Cutting catechol into fragments: lower bounds in the Hubbard model

The molecule is C₆H₆O₂, with the SMILES Oc1ccccc1O. Its eight heavy atoms, numbered in that order, have one π orbital each, and the eight bonds are 1–2–…–8 and 2–7. The Hamiltonian is H = −t Σ hᵢⱼ + Σ εᵢnᵢ + U Σ nᵢ↑nᵢ↓, where hᵢⱼ = Σσ (c†ᵢσ cⱼσ + h.c.) hops along a bond. Here t = 1 and U = 2, so energies are in units of t. The site energy εᵢ is −3 on oxygens 1 and 8, and 0 elsewhere.

We bound E₀, the lowest energy of this finite lattice model with 10 π electrons, using interacting pieces of at most six atoms.

Bounds are rounded outwards (lower ones down, upper ones up). Gaps and percentages come from the printed numbers.

From above, the best determinant found gives −13.586 and a Lanczos vector of spin 0 over 3136 determinants gives E₀ ≤ −13.974, with a hopping energy of −8.51. For a lower bound, put xᵢ = nᵢ − 1 and qᵢ = xᵢ²/2. Since Σxᵢ = 2, the on-site terms equal 2Σqᵢ − 3x₁ − 3x₈ − 4, and any multiple μ(Σxᵢ − 2) can be subtracted. If H is cut into pieces, E₀ is at least the sum of their lowest eigenvalues, each taken over all electron numbers N and spins S (Anderson's bound).

Start with the connected triples. Each term is shared equally among those of the 10 pieces that contain it. Here μ = 0.6, which leaves a constant of −2.8. Like pieces share a row.

piece | how many | N, S | energy ≥
−0.5h₁₂ − (1/3)h₂₃ + q₁ + (1/3)q₂ + 0.5q₃ − 1.8x₁ − 0.1x₂ − 0.15x₃ | 2 | 4, 0 | −1.958
−0.5h₁₂ − 0.25h₂₇ + q₁ + (1/3)(q₂ + q₇) − 1.8x₁ − 0.1(x₂ + x₇) | 2 | 4, 0 | −1.830
−(1/3)h₂₃ − 0.5h₃₄ + (1/3)q₂ + 0.5q₃ + (2/3)q₄ − 0.1x₂ − 0.15x₃ − 0.2x₄ | 2 | 4, 0 | −0.939
−(1/3)h₂₃ − 0.25h₂₇ + (1/3)(q₂ + q₇) + 0.5q₃ − 0.1(x₂ + x₇) − 0.15x₃ | 2 | 4, 0 | −0.638
−0.5(h₃₄ + h₄₅) + 0.5q₃ + (2/3)(q₄ + q₅) − 0.15x₃ − 0.2(x₄ + x₅) | 2 | 4, 0 | −1.100

So E₀ ≥ −2.8 − 2×1.958 − 2×1.830 − 2×0.939 − 2×0.638 − 2×1.100 = −15.730. The pieces' ground states disagree: ⟨h₂₃⟩ is 1.19 in {2, 3, 4} but 1.81 in {1, 2, 3} (the symmetry-averaged trial state has 1.24), and ⟨q₂⟩ is 0.195 in {1, 2, 7} but 0.322 in {2, 3, 4} (the trial state has 0.190). Moving a little of a term to the piece where it contributes the higher energy raises the sum.

The next table tunes the shares, then adds a free-electron piece that spans the whole graph (its minimum is −Σ|one-electron levels|), and then lets overlapping pieces trade terms Sᵢ·Sⱼ, xᵢxⱼ and longer hops that cancel in the sum. Each entry has its own tuned μ. A piece that lies inside a larger one is dropped. A linking piece is a bond that those rings miss, with its neighbours if that makes at most six.

pieces | how many | atoms in each | equal | tuned | free piece | trades | gap/hopping energy | seconds
bonds | 8 | 2 | −18.188 | −17.852 | −15.736 | −15.736 | 21% | 1.1
stars (an atom and its neighbours) | 6 | 3–4 | −14.961 | −14.654 | −14.635 | −14.556 | 6.8% | 1.4
connected triples | 10 | 3 | −15.626 | −14.890 | −14.763 | −14.618 | 7.6% | 1.9
hexagons with linking pieces | 3 | 4–6 | −14.516 | −14.061 | −14.061 | −14.037 | 0.74% | 5.5
connected sets of four | 13 | 4 | −15.168 | −14.532 | −14.512 | −14.246 | 3.2% | 7.2
bonds with all their neighbours | 6 | 4–6 | −14.986 | −14.435 | −14.430 | −14.123 | 1.8% | 9.9

For the hexagons with linking pieces, the three steps remove 84%, 0% and 4% of the equal shares' gap.

Here is a whole certificate on the hexagons with linking pieces, with the shares from the column “trades” rounded. Here μ = 1.1, which leaves a constant of −1.8. Copies are images under the symmetry (1↔8, 2↔7, 3↔6, 4↔5). A piece's slack is its mean in the symmetry-averaged trial state less its bound.

piece | copies | N, S | energy ≥ | slack
−0.49h₁₂ − 0.03h₁₃ − 0.04(h₁₇ + h₂₇) − 0.06h₂₃ + 2q₁ + 0.19q₂ + 0.04q₃ + 0.03q₇ − 2.45x₁ − 0.15x₂ − 0.04x₂x₃ − 0.03x₃x₇ − 0.06S₂·S₃ − 0.03S₂·S₇ | 2 | 5, 1/2 | −1.637 | 0.008
−0.85(h₂₃ + h₆₇) − 0.07(h₂₄ + h₅₇) + 0.07(h₂₅ + h₃₆ + h₄₇) − 0.1(h₂₆ + h₃₇) − 0.79h₂₇ − 0.95(h₃₄ + h₅₆) − 0.04(h₃₅ + h₄₆) − 0.97h₄₅ + 1.78(q₂ + q₇) + 1.96(q₃ + q₆) + 2(q₄ + q₅) − 0.95(x₂ + x₇) − 1.17(x₃ + x₆) − 1.13(x₄ + x₅) + 0.04(x₂x₃ + x₆x₇) + 0.03(x₂x₆ + x₃x₇) + 0.06(S₂·S₃ + S₂·S₇ + S₆·S₇) | 1 | 7, 1/2 | −4.900 | 0.031
−0.51(h₁₂ + h₇₈) + 0.03(h₁₃ + h₆₈) + 0.04(h₁₇ + h₂₈ + h₃₅ + h₄₆) − 0.09(h₂₃ + h₆₇) + 0.07(h₂₄ + h₅₇) − 0.07(h₂₅ + h₃₆ + h₄₇) + 0.1(h₂₆ + h₃₇) − 0.13h₂₇ − 0.05(h₃₄ + h₅₆) − 0.03h₄₅ − 1.65(x₁ + x₈) + 0.07(x₃ + x₆) + 0.03(x₄ + x₅) | 1 | free | −4.107 | 0.059

So E₀ ≥ −1.8 − 2×1.637 − 4.900 − 4.107 = −14.081. The slacks of all copies add up to 0.106, which is this certificate's gap up to rounding, and 56% of that lies in the free piece. The best entry in the table of all the cuts gives −14.037 ≤ E₀ ≤ −13.974.